An electron in a fourfold-symmetric island with 10 facets

In nm, the crystal is cut out by z ≥ 0, z ≤ 3, x + z ≤ 5 and x + y + 3z ≤ 10, with their images under x → −x, y → −y and x ↔ y. Bound the lowest eigenvalue λ of the continuum −∇² with hard walls, and the confinement energy 38.1λ/m meV for an effective mass of m = 0.13 electron masses.

Bounds are rounded outwards (lower ones down, upper ones up). Gaps, percentages and energies in meV come from the printed bounds.

facet | copies | corners | area | distance from (0, 0, 3/2) | copies×area/distance
z = 0 | 1 | (−5, −5, 0), (5, −5, 0), (5, 5, 0), (−5, 5, 0) | 100 | 3/2 | 200/3
z = 3 | 1 | (0, −1, 3), (1, 0, 3), (0, 1, 3), (−1, 0, 3) | 2 | 3/2 | 4/3
x + z = 5 | 4 | (5, −5, 0), (5, 5, 0), (5/2, 0, 5/2) | 25√2/2 | 7√2/4 | 200/7
x + y + 3z = 10 | 4 | (0, 1, 3), (1, 0, 3), (5/2, 0, 5/2), (5, 5, 0), (0, 5/2, 5/2) | 4√11 | √11/2 | 32

The volume is 50 + 1 + 175/3 + 88/3 = 416/3, and a ball of that volume has a lower level (Faber–Krahn), so λ ≥ 0.9572. A trial state that is constant on scaled copies of the surface gives λ ≤ π²Σ(area/distance)/(3×volume) ≈ π²×128.57/(3×138.67), at most 3.051.

The section at height z has the area S = 100 − 40z + 2z² for 0 ≤ z ≤ 5/2 and 200 − 120z + 18z² for 5/2 ≤ z ≤ 3. By Faber–Krahn in the plane it costs at least V = (2.4048255…)²π/S, so the lowest level of −f″ + Vf is a lower bound. With each slab's least V, integrate −f″ + Vf = 1.54f downwards from f(3) = 0:

down to z | largest S | V ≥ | −f′/f
2.8 | 5.120 | 3.54 | 5.13
2.6 | 9.680 | 1.87 | 2.57
2.4 | 15.52 | 1.17 | 1.65
2.2 | 21.68 | 0.838 | 1.13
2 | 28.00 | 0.648 | 0.772
1.8 | 34.48 | 0.526 | 0.490
1.6 | 41.12 | 0.441 | 0.243
1.4 | 47.92 | 0.379 | 0.0064
1.2 | 54.88 | 0.331 | −0.239
1 | 62.00 | 0.293 | −0.518
0.8 | 69.28 | 0.262 | −0.870
0.6 | 76.72 | 0.236 | −1.38
0.4 | 84.32 | 0.215 | −2.29
0.2 | 92.08 | 0.197 | −4.81
0 | 100.0 | 0.181 | −261

With no node, λ ≥ 1.54. Among states even under x → −x and y → −y, Liu's Crouzeix–Raviart bound (10034 faces) puts the first two levels above 1.64 and 2.87. Given the second, Lehmann–Goerisch turns each Ritz upper bound into a lower one, here with polynomials on 78 tetrahedra:

degree | functions | lower | upper | gap/upper | time
2 | 87 | 1.81 | 1.93 | 6.2% | 30 ms
3 | 312 | 1.8838 | 1.8920 | 0.43% | 60 ms
4 | 762 | 1.8884 | 1.8897 | 0.069% | 0.1 s
6 | 2649 | 1.88915 | 1.88936 | 0.011% | 0.8 s

With 1.88915 ≤ λ ≤ 1.88936, the energy is 553.666 to 553.728 meV, of which Faber–Krahn proves 51% and the slices 82%. The lowest level that is odd under x → −x lies in [2.7654, 2.7686], by the same method, so it is 256.74 to 257.75 meV higher.